A random-field ferromagnet on the kagome lattice, repeating every 18 sites

The infinite kagome lattice consists of the integer points (x, y) with x and y not both even, with metric R² = x² + xy + y². Spins σ = ±1 have H = −Σ J σσ′ − Σ η σ, with bonds on the pairs at R² = 1. The couplings have periods (6,0) and (0,4). A cell's sites are a (1,0), b (3,0), c (5,0), d (0,1), e (1,1), f (2,1), g (3,1), h (4,1), i (5,1), j (1,2), k (3,2), l (5,2), m (0,3), n (1,3), o (2,3), p (3,3), q (4,3), r (5,3). Two letters name a bond, which may cross into the next cell. Unless listed, J = 1 and η = 0.

Sample 1: η = 1 on b; η = −2 on l; η = −3 on i; η = 4 on e.
Sample 2: η = −1 on a, k; η = 1 on j; η = 3 on c; η = −4 on b, d, i; η = 4 on h.
Sample 3: η = −1 on d, q, r; η = 2 on b, h, o; η = −3 on c, l; η = 3 on m; η = −4 on f, g; η = 4 on e, i.
Sample 4: η = −1 on o; η = 1 on i; η = −2 on d, j; η = 2 on a, h; η = −3 on p; η = 3 on b, m; η = −4 on f, q; η = 4 on c, g.

Bound each sample's ground-state energy per cell, E₀, over all configurations of the infinite lattice.

Per cell, E = −S + 2W, where S is the sum of the strengths |J| and |η|, and W is that sum over the broken (positive) terms. A path of bonds between opposite fields, written [a…b], must break a bond or an end's field. If such paths are weighted so that those through each term add to at most its strength, their total weight is at most W. Those tried here repeat no letter and have at most 6 terms.

Sample 1 has S = 46. Its shortest candidates have 4 terms ([bql], [edi], [edl]), and the best weights give W ≥ 2. Breaking bq, de in every cell would pay for these, but gives [bghi] no break. Allowing up to 5, 6 terms (11, 29 candidates) gives 3, 5.
The certificate puts weight 1 on [bql], [edl], [eadi], [ejmci], [efghi]. So E₀ ≥ −46 + 2·5 = −36.
Setting σ = +1 on the whole cell breaks i, l (a single letter is a field), so W = 5 and E₀ = −36. The shortest paths proved 40% of W. A ground state can break terms with spare strength only at zero density, and here these are an, ao, bf, bg, bp, ch, cr, fj, gk, hk, il, jn, ko, kp, lr, mn, mr, no, op, pq, qr.

Sample 2 has S = 58. Its shortest candidates have 3 terms ([ci], [hi], [hk]), and the best weights give W ≥ 3. Breaking ci, hi, hk in every cell would pay for these, but gives [aej] no break. Allowing up to 4, 5 terms (14, 44 candidates) gives 5, 7.
The certificate puts weight 1 on [ci], [hi], [hk], [bgh], [dej], [anmc], [bqrc]. So E₀ ≥ −58 + 2·7 = −44.
Setting σ = +1 only on c, h breaks ci, cm, cr, gh, hi, hk, j, so W = 7 and E₀ = −44. The shortest paths proved 43% of W.

Sample 3 has S = 70. Its shortest candidates have 3 terms ([bf], [bg], [bq], [ch], [ci], [cm], [de], [di], [ef], [gh], [il], [mr]), and the best weights give W ≥ 10. Breaking ch, ci, cm, ef, gh, il, mr, b, d in every cell would pay for these, but gives [edl] no break. Allowing up to 4, 5 terms (42, 118 candidates) gives 14, 15.
The certificate puts weight 1 on [bg], [ci], [cm], [de], [ef], [gh], [il], [mr], [bql], [chi], [fjm], [gkh], [idl], [fbpo], [okpq]. So E₀ ≥ −70 + 2·15 = −40.
Setting σ = +1 only on a, d, e, i, j, m, n, o breaks ci, cm, dl, ef, fj, hi, il, ko, mr, op, b, d, h, so W = 15 and E₀ = −40. The shortest paths proved 67% of W. Strength is spare on ad, ae, an, ao, cr, ej, fg, jn, lr, mn, no, qr, e, f, g.

Sample 4 has S = 71. Its shortest candidates have 3 terms ([ad], [ao], [bf], [bp], [bq], [di], [fg], [jm]), and the best weights give W ≥ 8. Breaking ad, ao, bf, bp, bq, di, fg, jm in every cell would pay for these, but gives [aed] no break. Allowing up to 4, 5 terms (38, 123 candidates) gives 13, 14.
The certificate puts weight 1 on [ao], [bf], [bq], [bp], [di], [fg], [jm], [aef], [hkp], [jnm], [mrq], [cilq], [crld], [gkop]. So E₀ ≥ −71 + 2·14 = −43.
Setting σ = +1 only on b, c, g, h, i, m breaks bf, bp, bq, cr, di, fg, gk, hk, il, jm, mn, mr, a, so W = 14 and E₀ = −43. The shortest paths proved 57% of W. Strength is spare on ad, an, bg, ch, cm, de, ej, fj, gh, hi, no, pq, c, f, g, h, q.

All this took 0.2 s, with the cell's paths already listed.